Raising a lower bound for paired electrons, a few operators at a time: two Cl–O σ bonds and four lone pairs of dichlorine monoxide

Dichlorine monoxide (Cl₂O, SMILES ClOCl, with its heavy atoms numbered from the left). It lies in the yz plane. Bond lengths in Å: Cl1–O, O–Cl3 1.69. We keep 12 electrons in 8 localized RHF/cc-pVDZ orbitals, and freeze the other 30. Filled in the mean field: 1 = σ(Cl1–O), 2 = σ(O–Cl3), 3 = px(O), 4 = p(Cl3), 5 = px(Cl1), 6 = px(Cl3). Empty: 7 = σ*(Cl1–O), 8 = σ*(O–Cl3).

We keep only the states in which every orbital is empty or holds a pair (seniority zero), so that each orbital is a pseudospin. Let b_p remove the pair from orbital p, and n_p = b_p†b_p. Operators on different orbitals commute, b_p b_p = 0 and b_p b_p† = 1 − n_p. Then H = Σ ε_p n_p + Σ_(p<q) [V_pq n_p n_q + K_pq (b_p†b_q + b_q†b_p)], where ε is the energy of a pair, V the repulsion of two pairs and K the exchange integral. It is defined by these rounded values, in millihartree, and any others are zero.
ε1 = −10191, ε2 = −10764, ε3 = −9943, ε4 = −7814, ε5 = −6644, ε6 = −7776, ε7 = −8199, ε8 = −8913
V12 = 1870, V13 = 2282, V14 = 998, V15 = 1567, V16 = 980, V17 = 1976, V18 = 1642, V23 = 2282, V24 = 1571, V25 = 980, V26 = 1567, V27 = 1642, V28 = 1976, V34 = 1120, V35 = 1125, V36 = 1125, V37 = 2006, V38 = 2006, V45 = 719, V46 = 1851, V47 = 908, V48 = 1622, V56 = 701, V57 = 1622, V58 = 893, V67 = 893, V68 = 1622, V78 = 1461
K12 = 27, K13 = 39, K14 = 2, K15 = 16, K17 = 169, K18 = 17, K23 = 39, K24 = 16, K26 = 16, K27 = 17, K28 = 169, K35 = 2, K36 = 2, K37 = 23, K38 = 23, K46 = 30, K47 = 4, K48 = 22, K57 = 22, K68 = 22, K78 = 16

E₀ is the lowest energy of this H for 6 pairs. Leaving out states can only raise the energy, so a lower bound for this H is not one for the whole active space. ⟨H⟩ is linear in the moments, the expectation values of normal-ordered products. As H is real, we can take the state to be real, so that a product and its adjoint have the same moment. Minimizing ⟨H⟩ over all values of the moments that meet a chosen set of necessary conditions is a semidefinite program, and gives a lower bound (the moment or sum-of-squares hierarchy, or bootstrap).

The conditions that we impose are:
- Products of occupations have the moments of some probability distribution over determinants with 6 pairs. Any other moment has the box bounds ±0.5.
- The square O†O has ⟨O†O⟩ ≥ 0 for every real combination O of the operators in a chosen basis, so that their moment matrix ⟨A†B⟩ is positive semidefinite. The basis can hold products of b, b† and n on up to two orbitals. The matrix has a block for each change in the number of pairs: b (with nb), b† (with nb†), b†b (with 1, n and nn), bb and b†b†. A moment enters the program when it first appears in H or in a condition, so a larger basis can bring new unknowns. So we test a candidate on the known part of its matrix, leaving out the operators whose products with it are new moments.

This H is small enough to diagonalize, so we do that first. To make a trial state, we take the main kets of the exact lowest state, and optimize and round their amplitudes. This trial state, which we don't normalize, gives an upper bound. Its kets list the orbitals that hold a pair.
ψ = 500|1 2 3 4 5 6⟩ − 60|2 3 4 5 6 7⟩ − 60|1 3 4 5 6 8⟩ − 13|1 2 3 4 6 7⟩ − 12|1 2 3 4 5 8⟩ − 12|1 2 3 5 6 8⟩ − 10|1 2 4 5 6 7⟩ − 10|1 2 4 5 6 8⟩ + 7|3 4 5 6 7 8⟩ − 3|1 3 4 5 6 7⟩ − 3|2 3 4 5 6 8⟩ + 2|2 3 4 5 7 8⟩ + 2|1 3 4 6 7 8⟩ + 2|2 3 5 6 7 8⟩
Its energy is U ≈ −32437.478, and its correlation energy, counted from its first ket, is 43. The orbitals hold 1.97, 1.97, 2.00, 2.00, 2.00, 2.00, 0.03 and 0.03 electrons. By the gap we mean U minus the lower bound, and by a gain or loss a rise or fall of the lower bound. We also use E₀ to judge our progress and decide when to stop.

We start with these operators in the basis:
Block b†: b1†, b2†, b3†, b4†, b5†, b6†, b7†, b8†
The bound is then −32449.78.

At each step we look for single operators or small groups that would rule out the current minimizer, and shortlist them, mainly by cheap estimates that use ψ. We try each candidate by solving again, and keep the one that raises the bound most per operator. Those that we show or work through are picked afterwards: the winner, and a sample that favours large gains and violations. Choices are made before rounding, and ties or very near ties are broken arbitrarily. Gains, losses and computed bounds follow from the rounded gaps, so a very small gain or loss shows as zero. Moments, matrix entries, weights and other diagnostics are each rounded from unrounded values, so they can disagree in the last digits, or show as zero when small. Numbers are computed in floating point unless they are called proved. Proved bounds are rounded outwards, and the windows between them come from the printed numbers, as do percentages. By the minimizer we mean the optimal moments, taken near their analytic centre if they aren't unique.

The dual solution is a certificate: it writes ⟨H⟩ as the bound plus nonnegative terms, such as weighted squares. A term's slack is its value in ψ, so the slacks add up to the gap and show where the bound, or ψ, falls short. In a tight certificate, an operator's square can therefore have a large weight only if the operator nearly annihilates ψ. A certificate's split into squares isn't unique, so squares that we quote in different places can come from different splits.

Step 1. The gap is 12.30. We try 13 candidates, and show 6.
(a) The minimizer has ⟨b7†b8⟩ = −0.5 (0.00 in ψ; coefficient 32 in ⟨H⟩, counting every term with this moment), ⟨n7⟩ = 0.01, ⟨n8⟩ = 0.01 and ⟨n7n8⟩ = 0.00. For O = b8†b7 + n8,
⟨O†O⟩ = [⟨n7⟩ − ⟨n7n8⟩] + ⟨n8⟩ + 2⟨b7†b8⟩ = 0.01 + 0.01 − 1.00 = −0.98, against 0.03 in ψ.
Adding b8†b7 and n8 would constrain ⟨b7†b8⟩, whose box-bound term has slack 11.7. They gain 11.33.
(b) For O = n7 + b7†b8,
⟨O†O⟩ = ⟨n7⟩ + [⟨n8⟩ − ⟨n7n8⟩] + 2⟨b7†b8⟩ = 0.01 + 0.01 − 1.00 = −0.98, against 0.03 in ψ.
Adding n7 and b7†b8 would constrain ⟨b7†b8⟩, whose box-bound term has slack 11.7. They gain 11.33.
(c) For O = n8b7† + 0.4 b8†,
⟨O†O⟩ = [⟨n8⟩ − ⟨n7n8⟩] + 0.16[1 − ⟨n8⟩] + 0.8⟨b7†b8⟩ = 0.01 + 0.16 − 0.40 = −0.23, against 0.17 in ψ.
Adding n8b7† would bring in 6 new moments, and constrain ⟨b7†b8⟩, whose box-bound term has slack 11.7. It gains 8.85.
Gains from other candidates: b7 and b8 → 11.30; n7b8† → 8.84; n7b8† and n8b7† → 11.36.
We keep n8b7†.

Step 2. The gap is 3.45. We try 18 candidates, and show 8.
(a) The minimizer has ⟨n8b2†b7⟩ = 0.016 (0.000 in ψ; coefficient 0 in ⟨H⟩), ⟨n2⟩ = 0.98, ⟨n7⟩ = 0.015, ⟨n8⟩ = 0.018, ⟨n2n7⟩ = 0.015, ⟨n2n8⟩ = 0.00 and ⟨b2†b8⟩ = −0.12. For O = b2†b7 − 0.9 n8 − 0.1 b8†b2,
⟨O†O⟩ = [⟨n7⟩ − ⟨n2n7⟩] + 0.81⟨n8⟩ + 0.01[⟨n2⟩ − ⟨n2n8⟩] − 1.8⟨n8b2†b7⟩ + 0.18⟨b2†b8⟩ = 0.000 + 0.015 + 0.010 − 0.029 − 0.022 = −0.026, against 0.0017 in ψ.
Adding b2†b7, b8†b2 and n8 gains 2.22.
(b) The minimizer has ⟨b7†b8⟩ = −0.13 (0.00 in ψ; coefficient 32 in ⟨H⟩) and ⟨n7n8⟩ = 0.00. For O = n7b8† + n8b7†,
⟨O†O⟩ = [⟨n7⟩ − ⟨n7n8⟩] + [⟨n8⟩ − ⟨n7n8⟩] + 2⟨b7†b8⟩ = 0.02 + 0.02 − 0.26 = −0.22, against 0.034 in ψ.
Adding n7b8† would bring in 6 new moments. It gains 2.51.
(c) The minimizer has ⟨n2n8⟩ = 0.002 and ⟨n7n8⟩ = 0.002. For O = b2b8 − b7b8,
⟨O†O⟩ = ⟨n2n8⟩ + ⟨n7n8⟩ − 2⟨n8b2†b7⟩ = 0.002 + 0.002 − 0.032 = −0.028, against 0.0020 in ψ.
Adding b2b8 and b7b8 gains 2.01.
Gains from other candidates: b2†b7 and n2n8 → 2.23; b8†b7 and n8 → 2.48; n8b2 and n8b7 → 2.01; n2b7† → 1.90; n7b2† → 1.66.
We keep n7b8†. The new certificate has n7b8† in the square of n8b7† + 0.98 n7b8†, with weight 12, and its cross terms with n7b8† supply 23 of the coefficient 32 of ⟨b7†b8⟩ in ⟨H⟩.

Step 3. The gap is 0.943. We try 22 candidates, and show 12.
Terms with most slack, taking at most one from each block: the square of b3† + 0.87 b2† + 0.83 b1† + 0.45 n8b7† + … with weight 52 has 0.44.
(a) The minimizer has ⟨n2n7n8⟩ = 0.0016 (0.0000 in ψ) and ⟨n7⟩ = 0.0167 (0.0153 in ψ). For A = b7†, B = n2b7†, C = n8b7† and D = b2†,
⟨A†A⟩ = 1 − ⟨n7⟩ = 0.98330
⟨A†B⟩ = ⟨n2⟩ − ⟨n2n7⟩ = 0.969445, ⟨B†B⟩ = ⟨n2⟩ − ⟨n2n7⟩ = 0.96944
⟨A†C⟩ = ⟨n8⟩ − ⟨n7n8⟩ = 0.013854, ⟨B†C⟩ = ⟨n2n8⟩ − ⟨n2n7n8⟩ = 0, ⟨C†C⟩ = ⟨n8⟩ − ⟨n7n8⟩ = 0.01385
⟨A†D⟩ = ⟨b2†b7⟩ = −0.00726, ⟨B†D⟩ = ⟨b2†b7⟩ = −0.00726, ⟨C†D⟩ = ⟨n8b2†b7⟩ = 0.00159, ⟨D†D⟩ = 1 − ⟨n2⟩ = 0.014
So O = A − B − C + 0.1D has ⟨O†O⟩ = −0.00019, against 0.0017 in ψ.
Adding n2b7† would bring in 6 new moments. It gains 0.194.
(b) The minimizer has ⟨b7†b8⟩ = −0.014 (0.002 in ψ; coefficient 32 in ⟨H⟩). For A = b8†b7, B = n8 and C = b8†b1,
⟨A†A⟩ = ⟨n7⟩ − ⟨n7n8⟩ = 0.014
⟨A†B⟩ = ⟨b7†b8⟩ = −0.014, ⟨B†B⟩ = ⟨n8⟩ = 0.016
⟨A†C⟩ = ⟨b1†b7⟩ − ⟨n8b1†b7⟩ = −0.118, ⟨B†C⟩ = ⟨b1†b8⟩ = −0.01, ⟨C†C⟩ = ⟨n1⟩ − ⟨n1n8⟩ = 0.97
So O = A + 0.6B + 0.1C has ⟨O†O⟩ = −0.012, against 0.0086 in ψ.
Adding b8†b1, b8†b7 and n8 gains 0.302.
Gains from other candidates: b7†b2, n7 and b7†b8 → 0.302; b2, b7 and b8 → 0.205; n1b8† → 0.193; n8b2† → 0.021; n3b4† → 0.011; n7b3† → 0.122; n8b3† → 0.122; n7b4† → 0.058; n8b5† → 0.048; b3†b7† and b7†b8† → 0.122.
We keep n2b7†. To see why n2b7† and b7† go together, note that n2b7†|1 2 3 4 5 6⟩ = b7†|1 2 3 4 5 6⟩. So this ket of ψ is annihilated by n2b7† − b7†. Its square averages to 0.014 in ψ, against 1.0 for n2b7† alone. The new certificate has n2b7† in the square of b2† + 0.96 b7† − 0.96 n8b7† − 0.95 n2b7† + …, with weight 94.

Step 4. The gap is 0.749. We try 24 candidates, and show 7.
(a) The minimizer has ⟨b7†b8⟩ = −0.010 (0.002 in ψ; coefficient 32 in ⟨H⟩). For A = b2†b7, B = b2†b8 and C = n2,
⟨A†A⟩ = ⟨n7⟩ − ⟨n2n7⟩ = 0.000
⟨A†B⟩ = ⟨b7†b8⟩ − ⟨n2b7†b8⟩ = −0.009, ⟨B†B⟩ = ⟨n8⟩ − ⟨n2n8⟩ = 0.014
⟨A†C⟩ = ⟨b2†b7⟩ = −0.01, ⟨B†C⟩ = ⟨b2†b8⟩ = −0.12, ⟨C†C⟩ = ⟨n2⟩ = 0.99
So O = A + B + 0.1C has ⟨O†O⟩ = −0.020, against 0.0009 in ψ.
Adding n2, b2†b7 and b2†b8 gains 0.134.
(b) The minimizer has ⟨n8⟩ = 0.0166 (0.0157 in ψ) and ⟨b3†b7⟩ = −0.027 (−0.019 in ψ; coefficient 46 in ⟨H⟩). For A = b3†, B = n8b3† and C = b7†,
⟨A†A⟩ = 1 − ⟨n3⟩ = 0.00149
⟨A†B⟩ = ⟨n8⟩ − ⟨n3n8⟩ = 0.00149, ⟨B†B⟩ = ⟨n8⟩ − ⟨n3n8⟩ = 0.0015
⟨A†C⟩ = ⟨b3†b7⟩ = −0.027, ⟨B†C⟩ = ⟨n8b3†b7⟩ = 0.000, ⟨C†C⟩ = 1 − ⟨n7⟩ = 0.98
So O = A − 0.8B + 0.03C has ⟨O†O⟩ = −0.00067, against 0.00013 in ψ.
Adding n8b3† would bring in 6 new moments. It gains 0.124.
Gains from other candidates: n2b8† → 0.107; n4b3† → 0.005; n7b3† and n8b3† → 0.229; b2†b7†, b2†b8† and b7†b8† → 0.158; b3†b8† and b7†b8† → 0.124.
We keep n8b3†. Note that n8b3†|1 2 4 5 6 8⟩ = b8†|1 2 3 4 5 6⟩. These kets have amplitudes −10 and 500 in ψ, so they cancel in n8b3† + 0.02 b8†. Its square averages to 0.0000060 in ψ, against 0.00039 for n8b3† alone. The new certificate has n8b3† in the square of n8b3† − 0.58 b3† + 0.012 b8† + …, with weight 1507, and its cross terms with n8b3† supply 36 of the coefficient 46 of ⟨b3†b8⟩ in ⟨H⟩.

In tables, O combines the new operators, and perhaps some already in the basis, so that its square has a negative average at the minimizer.

Step 5. The gap is 0.625. We try 21 candidates, and show 6.
The off-diagonal moments that lower the minimizer's energy most, relative to ψ, are ⟨b3†b8⟩ = −0.027 (−0.019 in ψ; coefficient 46 in ⟨H⟩), ⟨b7†b8⟩ = −0.009 (0.002 in ψ; coefficient 32 in ⟨H⟩), ⟨b1†b7⟩ = −0.1187 (−0.1181 in ψ; coefficient 338 in ⟨H⟩) and ⟨b4†b8⟩ = −0.0269 (−0.0237 in ψ; coefficient 44 in ⟨H⟩).
add | O | ⟨O†O⟩ | in ψ | gain
n2b5† | n2b5† + 0.03 n2b7† | −0.00076 | 0.000017 | 0.012
n2b8† | b8† − n2b8† + 0.5 n8b7† | −0.0049 | 0.0046 | 0.102
n7b3† | b3† − 0.7 n7b3† + 0.03 b8† | −0.00064 | 0.00015 | 0.105
n8b5† | b5† − 0.6 n8b5† + 0.03 b7† | −0.00063 | 0.000021 | 0.057
b2†b7†, b2†b8†, b7†b8† | b2†b7† + b2†b8† + 0.1 b7†b8† | −0.019 | 0.0007 | 0.167
b3†b8†, b5†b8† | b5†b8† − 0.7 b3†b8† | −0.00058 | 0.00014 | 0.057
We keep n7b3†. The new certificate has n7b3† in the square of n7b3† − b3† + 0.43 n8b3† + …, with weight 1446.

Step 6. The gap is 0.520. We try 19 candidates, and show 8.
(a) The minimizer has ⟨b7†b8⟩ = −0.0099 (0.002 in ψ; coefficient 32 in ⟨H⟩), ⟨n2⟩ = 0.9856, ⟨n8⟩ = 0.0163, ⟨n2n8⟩ = 0.0019, ⟨n7n8⟩ = 0.002 and ⟨n2b7†b8⟩ = −0.0020. For O = b8† − n2b8† + 0.5 n8b7†,
⟨O†O⟩ = [1 − ⟨n8⟩] + [⟨n2⟩ − ⟨n2n8⟩] + 0.25[⟨n8⟩ − ⟨n7n8⟩] − 2[⟨n2⟩ − ⟨n2n8⟩] + ⟨b7†b8⟩ − ⟨n2b7†b8⟩ = 0.9837 + 0.9837 + 0.0036 − 1.9674 − 0.0099 + 0.0020 = −0.0043, against 0.0046 in ψ.
Adding n2b8† would bring in 6 new moments. It gains 0.098.
(b) The minimizer has ⟨n8⟩ = 0.0163 (0.0157 in ψ). For A = b5†, B = n8b5† and C = b7†,
⟨A†A⟩ = 1 − ⟨n5⟩ = 0.00078
⟨A†B⟩ = ⟨n8⟩ − ⟨n5n8⟩ = 0.00078, ⟨B†B⟩ = ⟨n8⟩ − ⟨n5n8⟩ = 0.0008
⟨A†C⟩ = ⟨b5†b7⟩ = −0.028, ⟨B†C⟩ = ⟨n8b5†b7⟩ = 0.000, ⟨C†C⟩ = 1 − ⟨n7⟩ = 0.98
So O = A − 0.6B + 0.03C has ⟨O†O⟩ = −0.00067, against 0.000021 in ψ.
Adding n8b5† would bring in 6 new moments. It gains 0.057.
Gains from other candidates: b5†b2 and b7†b2 → 0.056; n7b2† → 0.038; n7b4† → 0.030; b2†b7†, b2†b8† and b7†b8† → 0.193; b3†b8† and b5†b8† → 0.057; b5†b8† and b7†b8† → 0.057.
We keep n2b8†. Note that n2b8†|1 2 3 4 5 6⟩ = b8†|1 2 3 4 5 6⟩. So this ket of ψ is annihilated by n2b8† − b8†. Its square averages to less than 0.001 in ψ, against 1.0 for n2b8† alone. The new certificate has n2b8† in the square of n2b8† − 0.95 b8† + 0.44 b2† + 0.07 n2b7† + …, with weight 376, and its cross terms with n2b8† supply all of the coefficient 338 of ⟨b2†b8⟩ in ⟨H⟩.

Step 7. The gap is 0.422. We try 22 candidates, and show 11.
Terms with most slack: the square of n8b7† + b2† + 0.98 n2b7† + 0.91 b1† + … with weight 56 has 0.17; 91⟨n1n2n3n4n6n7⟩ has 0.06.
(a) The minimizer has ⟨n2b7†b8⟩ = −0.003 (0.001 in ψ; coefficient 0 in ⟨H⟩) and ⟨n7n8⟩ = 0.0023 (0.0002 in ψ). For A = b8†b7, B = n2n8 and C = b8†b1,
⟨A†A⟩ = ⟨n7⟩ − ⟨n7n8⟩ = 0.0134
⟨A†B⟩ = ⟨n2b7†b8⟩ = −0.0025, ⟨B†B⟩ = ⟨n2n8⟩ = 0.002
⟨A†C⟩ = ⟨b1†b7⟩ − ⟨n8b1†b7⟩ = −0.117, ⟨B†C⟩ = ⟨n2b1†b8⟩ = −0.009, ⟨C†C⟩ = ⟨n1⟩ − ⟨n1n8⟩ = 0.97
So O = A + 0.7B + 0.1C has ⟨O†O⟩ = −0.0041, against 0.0030 in ψ.
Adding b8†b1, b8†b7 and n2n8 gains 0.125.
(b) The minimizer has ⟨n2⟩ = 0.9857, ⟨n2n5⟩ = 0.9857, ⟨n2n7⟩ = 0.01 and ⟨n2b5†b7⟩ = −0.028. For O = n2b5† + 0.03 n2b7†,
⟨O†O⟩ = [⟨n2⟩ − ⟨n2n5⟩] + 0.0009[⟨n2⟩ − ⟨n2n7⟩] + 0.06⟨n2b5†b7⟩ = 0.00000 + 0.00088 − 0.00168 = −0.00080, against 0.000017 in ψ.
Adding n2b5† would bring in 8 new moments. It gains 0.062.
(c) The minimizer has ⟨n8⟩ = 0.0162 (0.0157 in ψ) and ⟨n5n8⟩ = 0.01545 (0.01572 in ψ). For A = b5†, B = n8b5† and C = b7†,
⟨A†A⟩ = 1 − ⟨n5⟩ = 0.00079
⟨A†B⟩ = ⟨n8⟩ − ⟨n5n8⟩ = 0.00079, ⟨B†B⟩ = ⟨n8⟩ − ⟨n5n8⟩ = 0.0008
⟨A†C⟩ = ⟨b5†b7⟩ = −0.028, ⟨B†C⟩ = ⟨n8b5†b7⟩ = 0.000, ⟨C†C⟩ = 1 − ⟨n7⟩ = 0.98
So O = A − 0.6B + 0.03C has ⟨O†O⟩ = −0.00067, against 0.000021 in ψ.
Adding n8b5† would bring in 6 new moments. It gains 0.063.
Gains from other candidates: n2b1† → 0.009; n7b2† → 0.037; n7b4† → 0.025; n7b5† and n8b5† → 0.063; n7b6† → 0.027; b2†b7†, b2†b8† and b7†b8† → 0.095; b3†b8† and b5†b8† → 0.063; b5†b8† and b7†b8† → 0.063.
We keep n8b5†. The new certificate has n8b5† in the square of n8b5† − 0.53 b5† + 0.03 n8b7† + …, with weight 1503.

Step 8. The gap is 0.359. We try 20 candidates, and show 9.
(a) The minimizer has ⟨n1n8⟩ = 0.0148 (0.0155 in ψ) and ⟨n8⟩ = 0.0162 (0.0157 in ψ). For A = b1†, B = n8b1† and C = b7†,
⟨A†A⟩ = 1 − ⟨n1⟩ = 0.0145
⟨A†B⟩ = ⟨n8⟩ − ⟨n1n8⟩ = 0.00144, ⟨B†B⟩ = ⟨n8⟩ − ⟨n1n8⟩ = 0.0014
⟨A†C⟩ = ⟨b1†b7⟩ = −0.1190, ⟨B†C⟩ = ⟨n8b1†b7⟩ = −0.0018, ⟨C†C⟩ = 1 − ⟨n7⟩ = 0.984
So O = A − 0.6B + 0.12C has ⟨O†O⟩ = −0.00086, against 0.000090 in ψ.
Adding n8b1† would bring in 5 new moments. It gains 0.043.
(b) The minimizer has ⟨n2b7†b8⟩ = −0.003 (0.001 in ψ; coefficient 0 in ⟨H⟩). For A = b8†b7, B = n2n8 and C = b8†b1,
⟨A†A⟩ = ⟨n7⟩ − ⟨n7n8⟩ = 0.0141
⟨A†B⟩ = ⟨n2b7†b8⟩ = −0.0026, ⟨B†B⟩ = ⟨n2n8⟩ = 0.0019
⟨A†C⟩ = ⟨b1†b7⟩ − ⟨n8b1†b7⟩ = −0.117, ⟨B†C⟩ = ⟨n2b1†b8⟩ = −0.009, ⟨C†C⟩ = ⟨n1⟩ − ⟨n1n8⟩ = 0.97
So O = A + 0.8B + 0.1C has ⟨O†O⟩ = −0.0040, against 0.0033 in ψ.
Adding b8†b1, b8†b7 and n2n8 gains 0.076.
(c) The minimizer has ⟨n2n7⟩ = 0.0155 (0.0150 in ψ). For A = n7b2† and B = n7b8†,
⟨A†A⟩ = ⟨n7⟩ − ⟨n2n7⟩ = 0.00003
⟨A†B⟩ = ⟨n7b2†b8⟩ = −0.0017, ⟨B†B⟩ = ⟨n7⟩ − ⟨n7n8⟩ = 0.014
So O = A + 0.1B has ⟨O†O⟩ = −0.00017, against 0.000045 in ψ.
Adding n7b2† would bring in 6 new moments. It gains 0.012.
Gains from other candidates: n7b1† and n8b1† → 0.068; n2b6† and n7b6† → 0.027; n7b4† → 0.024; n7b6† → 0.027; n7b6† and n8b6† → 0.027; b1†b8† and b7†b8† → 0.043.
We keep n8b1†. The new certificate has n8b1† in the square of n8b1† − 0.51 b1† + 0.12 n8b7† + 0.006 b8† + …, with weight 2716, and its cross terms with n8b1† supply all of the coefficient 34 of ⟨b1†b8⟩ in ⟨H⟩.

Step 9. The gap is 0.316. We try 21 candidates, and show 9.
Terms with most slack: the square of n8b1† + 0.86 b2† + 0.82 n8b7† + 0.77 n8b3† + … with weight 71 has 0.16.
(a) The minimizer has ⟨n2b7†b8⟩ = −0.0046 (0.001 in ψ; coefficient 0 in ⟨H⟩), ⟨n1⟩ = 0.99, ⟨n2n7⟩ = 0.0156, ⟨n2n8⟩ = 0.0017, ⟨n2b1†b7⟩ = −0.117 and ⟨n2b1†b8⟩ = −0.009. For O = n2b7 + n2b8 + 0.1 b1,
⟨O†O⟩ = ⟨n2n7⟩ + ⟨n2n8⟩ + 0.01⟨n1⟩ + 2⟨n2b7†b8⟩ + 0.2⟨n2b1†b7⟩ + 0.2⟨n2b1†b8⟩ = 0.0156 + 0.0017 + 0.0099 − 0.0092 − 0.0234 − 0.0018 = −0.0072, against 0.0042 in ψ.
Adding b1, n2b7 and n2b8 gains 0.091.
(b) The minimizer has ⟨n1n8⟩ = 0.01574 (0.01548 in ψ). For A = b1†, B = n2b1†, C = n8b1† and D = n8b7†,
⟨A†A⟩ = 1 − ⟨n1⟩ = 0.01452
⟨A†B⟩ = ⟨n2⟩ − ⟨n1n2⟩ = 0.01452, ⟨B†B⟩ = ⟨n2⟩ − ⟨n1n2⟩ = 0.01452
⟨A†C⟩ = ⟨n8⟩ − ⟨n1n8⟩ = 0.00033, ⟨B†C⟩ = ⟨n2n8⟩ − ⟨n1n2n8⟩ = 0.00033, ⟨C†C⟩ = ⟨n8⟩ − ⟨n1n8⟩ = 0.00033
⟨A†D⟩ = ⟨n8b1†b7⟩ = −0.00192, ⟨B†D⟩ = ⟨n2n8b1†b7⟩ = −0.00013, ⟨C†D⟩ = ⟨n8b1†b7⟩ = −0.0019, ⟨D†D⟩ = ⟨n8⟩ − ⟨n7n8⟩ = 0.0157
So O = A − B + 0.8C + 0.2D has ⟨O†O⟩ = −0.00048, against 0.000046 in ψ.
Adding n2b1† would bring in 8 new moments. It gains 0.022.
Gains from other candidates: b1, b7 and n2b8 → 0.097; b7, n2b1 and n2b8 → 0.094; n2b1, n2b7 and n2b8 → 0.094; n7b1† → 0.025; n7b2† → 0.024; b1b2, b2b7 and b2b8 → 0.094; b1†b2† and b2†b7† → 0.022.
We keep b1, b7 and n2b8. Note that b7|2 3 4 5 6 7⟩ = b1|1 2 3 4 5 6⟩. These kets have amplitudes −60 and 500 in ψ, so they cancel in b7 + 0.12 b1. Its square averages to 0.0011 in ψ, against 0.015 for b7 alone. The new certificate has b1 in the square of b7 + 0.89 n2b8 + 0.13 b1, with weight 13.

Step 10. The gap is 0.219. We try 32 candidates, and show 9.
add | O | ⟨O†O⟩ | in ψ | gain
n2, b2†b7, b2†b8 | b2†b7 + b2†b8 + 0.12 n2 | −0.0031 | 0.00025 | 0.049
b2, b3, b8 | b7 + 0.9 b8 + 0.13 b1 + 0.1 b2 + 0.04 b3 | −0.0040 | 0.0020 | 0.067
b2, b8 | b7 + 0.9 b8 + 0.13 b1 + 0.1 b2 | −0.0026 | 0.0033 | 0.047
b3 | b7 + 0.9 n2b8 + 0.13 b1 + 0.04 b3 | −0.0015 | 0.0018 | 0.019
b4 | n2b8 + 0.9 b7 + 0.12 b1 + 0.03 b4 | −0.00071 | 0.0027 | 0.009
n2b1† | b1† − n2b1† + 0.8 n8b1† + 0.2 n8b7† | −0.00054 | 0.000046 | 0.029
n7b1† | b1† − n7b1† + 0.01 b8† | −0.000074 | 0.000017 | 0.024
n7b2† | n7b2† + 0.1 n7b8† + 0.01 b7† | −0.00026 | 0.000029 | 0.031
b1†b2†, b2†b7† | b1†b2† + 0.1 b2†b7† | −0.00023 | 0.000004 | 0.029
We keep n7b2†.

Step 11. The gap is 0.188. We try 28 candidates, and show 7.
Slack in each block or other part of the certificate, leaving out any that rounds to zero: determinants 0.015, b 0.040, b† 0.133.
Terms with most slack: the square of n8b1† + 0.62 n8b3† + 0.6 n7b3† − 0.56 b3† + … with weight 333 has 0.061; the square of b7 + 0.9 n2b8 + 0.13 b1 with weight 13 has 0.040; 427⟨n2n3n4n5n6n8⟩ has 0.015.
add | O | ⟨O†O⟩ | in ψ | gain
b2, b3, b8 | b7 + 0.9 b8 + 0.13 b1 + 0.1 b2 + 0.04 b3 | −0.0046 | 0.0020 | 0.063
b2, b8 | b7 + 0.9 b8 + 0.13 b1 + 0.1 b2 | −0.0031 | 0.0033 | 0.043
b3 | b7 + 0.9 n2b8 + 0.13 b1 + 0.04 b3 | −0.0015 | 0.0018 | 0.020
b3, b4, n2b7 | n2b8 + 0.9 n2b7 + 0.1 b1 + 0.04 b3 + 0.03 b4 | −0.0018 | 0.0016 | 0.029
b3, b5, b8 | b7 + 0.7 n2b8 + 0.13 b1 + 0.1 b8 + 0.04 b3 + 0.02 b5 | −0.0019 | 0.0013 | 0.032
n7b1† | b1† − n7b1† − 0.1 b2† | −0.000064 | 0.000037 | 0.025
b2†b7†, b2†b8†, b7†b8† | b2†b7† + b2†b8† + 0.13 b7†b8† | −0.0038 | 0.00002 | 0.045
We keep n7b1†. The new certificate has n7b1† in the square of n7b1† − b1† + 0.43 n8b1† + 0.06 n8b7† + …, with weight 2989.

Step 12. The gap is 0.163. We try 29 candidates, and show 9.
add | O | ⟨O†O⟩ | in ψ | gain
n2, b2†b7, b2†b8 | b2†b7 + b2†b8 + 0.13 n2 | −0.0036 | 0.00024 | 0.041
b2, b3, b8 | b7 + 0.9 b8 + 0.12 b2 + 0.1 b1 + 0.04 b3 | −0.0042 | 0.0024 | 0.063
b2, b8 | b7 + 0.9 b8 + 0.13 b1 + 0.1 b2 | −0.0031 | 0.0033 | 0.043
b3 | b7 + 0.9 n2b8 + 0.13 b1 + 0.04 b3 | −0.0015 | 0.0018 | 0.019
b3, b5, n2b7 | n2b7 + 0.8 n2b8 + 0.12 b1 + 0.04 b3 + 0.02 b5 | −0.0017 | 0.0011 | 0.031
b4 | b7 + n2b8 + 0.12 b1 + 0.03 b4 | −0.00072 | 0.0029 | 0.009
b5 | b7 + 0.7 n2b8 + 0.12 b1 + 0.02 b5 | −0.00052 | 0.0018 | 0.009
n2b1† | n8b1† − 0.9 n2b1† + 0.9 n7b1† + 0.2 n8b7† | −0.00013 | 0.000025 | 0.001
b2†b7†, b2†b8†, b7†b8† | b2†b7† + b2†b8† + 0.13 b7†b8† | −0.0038 | 0.00002 | 0.045
We keep b2 and b8. Note that b8|1 3 4 5 6 8⟩ = b2|1 2 3 4 5 6⟩. These kets have amplitudes −60 and 500 in ψ, so they cancel in b8 + 0.12 b2. Its square averages to 0.0016 in ψ, against 0.016 for b8 alone. The new certificate has b2 in the square of b8 + 0.61 b7 − 0.52 n2b8 + 0.12 b2 + …, with weight 42, and its cross terms with b2 supply 6.2 of the coefficient 34 of ⟨b2†b7⟩ in ⟨H⟩.

With 15 operators added, the bound is −32437.598 and the gap is 0.120. We stop here, because little is left to gain in this way.

Gains from completing one block: b†b → 0.072; b → 0.071; b† → 0.024; bb → 0.001; b†b† → 0.022.
Putting every allowed operator into the basis would leave a gap of 0.048.

The sum-of-squares certificate for the conditions that we chose, rounded to rational numbers and verified in exact arithmetic, proves E₀ ≥ −32437.599. These are some of its main squares:
weight | operator | slack
4356 | b1† − 0.68 n7b1† − 0.61 n8b1† − 0.08 n8b7† + … | 0.006
2845 | n7b2† − 0.48 b2† + 0.12 n7b8† − 0.11 b8† + … | 0.006
2232 | b3† − 0.62 n7b3† − 0.62 n8b3† + … | 0.006
1040 | n8b1† − 0.52 n7b1† + 0.13 n8b7† − 0.06 b7† + … | 0.004
791 | b4† + 0.04 b6† + 0.03 b8† + … | 0.019
42 | b8 + 0.61 b7 − 0.52 n2b8 + 0.12 b2 + … | 0.042

With the trial state, we have proved −32437.599 ≤ E₀ ≤ −32437.478, a window of 0.121, or 0.28% of ψ's correlation energy. Our earlier diagonalization gave E₀ ≈ −32437.527, so the lower bound is off by 0.072 and the upper by 0.049.